Stability against breakup of p p p̄ π⁻

Four point charges move in continuous three-dimensional space, with H = Σ pᵢ²/2mᵢ + Σᵢ<ⱼ qᵢqⱼ/rᵢⱼ and ħ = 1. Particles 1 to 4 are p, p, p̄, π⁻, with charges +1, +1, −1, −1 and masses 8.88, 8.88, 8.88, 1.321 in muon masses, so that energies are in muonic hartree. Only Coulomb forces act, and nothing decays. E is the bottom of the spectrum, at zero total momentum, with identical particles symmetric in space. Labels such as 13 name groups of particles. Is there a bound state, and by how much?

All bounds are rounded outwards (lower ones down, upper ones up), with T and the required −V rounded up. Percentages come from the printed numbers and, except the first trial function's, are rounded down.

By the HVZ theorem the continuum starts at the lowest breakup into two fragments. A trial energy proves binding only against lower bounds on those. A fragment with no attraction counts as 0, and a pair with attraction −g/r and ν = 1/mᵢ + 1/mⱼ has −g²/(2ν). Triples are bounded below by a verified local energy (Barta) or by their pairs. Upper bounds come from Gaussians or from their own breakups. Rounded outwards:
13 (p p̄), 23: g = 1, ν = 1/8.88 + 1/8.88, energy −2.22
14 (p π⁻), 24: g = 1, ν = 1/8.88 + 1/1.321, energy [−0.57497, −0.57496]
123 (p p p̄): [−2.33906, −2.32659], at least 4.8% below its pair 13
124 (p p π⁻): [−0.62927, −0.62737], at least 9.1% below its pair 14
134 (p p̄ π⁻), 234: [−2.22308, −2.22000], not shown to be below its pair 13

The breakups, up to symmetry, are:
fragments | their charges | energy
13 + 24 | 0, 0 | [−2.79497, −2.79496]
123 + 4 | +1, −1 | [−2.33906, −2.32659]
134 + 2 | −1, +1 | [−2.22308, −2.22000]
124 + 3 | +1, −1 | [−0.62927, −0.62737]
12 + 34 | +2, −2 | 0
The lowest is 13 + 24.

A first trial function is exp(−Σ aᵢⱼrᵢⱼ²), with a₁₃ = a₂₃ = 2.4, a₁₄ = a₂₄ = 0.17 and the rest zero. Its kinetic energy is (3/2)Σaν ≈ (3/2)(2 × 2.4 × 0.2252 + 2 × 0.17 × 0.8696) ≈ 2.065. Each ⟨1/r⟩ is √(8/(πΩ)), where Ω is the pair's resistance in a network of conductances aᵢⱼ: Ω₁₂ = 0.7782, Ω₁₃ = Ω₂₃ = 0.4029, Ω₁₄ = Ω₂₄ = 3.136, Ω₃₄ = 3.150. The potential energy is 1.809 − 2 × 2.514 − 2 × 0.9011 + 0.8991 ≈ −4.122. The total, about −2.057, is 26% short of −2.79497.

Sums of such Gaussians, symmetrized and with every aᵢⱼ locally optimized as a random search adds terms, under a growing cap on their widths, give in ball arithmetic the upper bounds U. Margins are relative, and rounded down.
Gaussians | U | margin below −2.79497 | seconds
1 | −2.429 | −13.1% | 0.02
3 | −2.752 | −1.54% | 0.08
8 | −2.866 | 2.54% | 0.3
20 | −2.89971 | 3.74% | 1.0
60 | −2.90750 | 4.02% | 2.9
200 | −2.90809 | 4.04% | 14

U first passes −2.79497 with eight Gaussians. The system is bound, by at least 0.113. A separate splitting of H into triples gives E ≥ −3.2633, so the binding energy is at most 0.469.

In the last trial state (⟨1/r⟩ is rounded so as to raise the energy, and ⟨r⟩ is uncertified):
pairs | qᵢqⱼ | ⟨1/r⟩ | ⟨r⟩ | ⟨r⟩ of the pair alone
12 | +1 | 1.4412 | 0.917 | –
13, 23 | −1 | 3.0518 | 0.600 | 0.338
14, 24 | −1 | 1.0311 | 1.41 | 1.30
34 | +1 | 0.90866 | 1.49 | –
Its potential energy is thus V ≤ −5.8159, and its kinetic energy is found to be T ≤ 5.5914/m₁ + 5.5914/m₂ + 10.145/m₃ + 0.66897/m₄. For other masses the same state, best dilated, gives E ≤ −V²/(4T). That proves binding if it's below each breakup whose fragments don't have opposite charges, since a 1/r tail binds any that do. For example:
change | T | E ≤ | those breakups ≥ | verdict
m₁ × 0.8 | 3.0657 | −2.7583 | −2.7770 (14 + 23) | undecided
m₁ × 1.25 | 2.7823 | −3.0392 | −3.0417 (13 + 24) | undecided
m₃ × 0.8 | 3.1939 | −2.6476 | −2.5484 (13 + 24) | bound
m₃ × 1.25 | 2.6798 | −3.1555 | −3.0417 (13 + 24) | bound
m₄ × 0.8 | 3.0348 | −2.7864 | −2.6923 (13 + 24) | bound
m₄ × 1.25 | 2.8070 | −3.0125 | −2.9162 (13 + 24) | bound
m₁ and m₂ × 0.8 | 3.2231 | −2.6236 | −2.5303 (13 + 24) | bound
m₁ and m₂ × 1.25 | 2.6564 | −3.1833 | −3.0570 (13 + 24) | bound
At the original masses it's enough that −V ≥ 5.7021 > √(4 × 2.9082 × 2.79497). The repulsions add up to at most 2.350 and can only raise thresholds, so they could all be 4.8% stronger.

Suppose that only one level of the trial state's symmetry lay below ρ = −2.79497, which isn't proved. With the state's variance of 0.166 and ρ − U ≥ 0.113, Temple's inequality would give E ≥ −2.908097 − 0.166/0.113 ≥ −4.38, no better than −3.2633. A further calculation, which weights the residual by the inverse kinetic energy (Lehmann and Goerisch), would give −2.90916. Without the hypothesis, this shows only that some level lies between that value and ρ.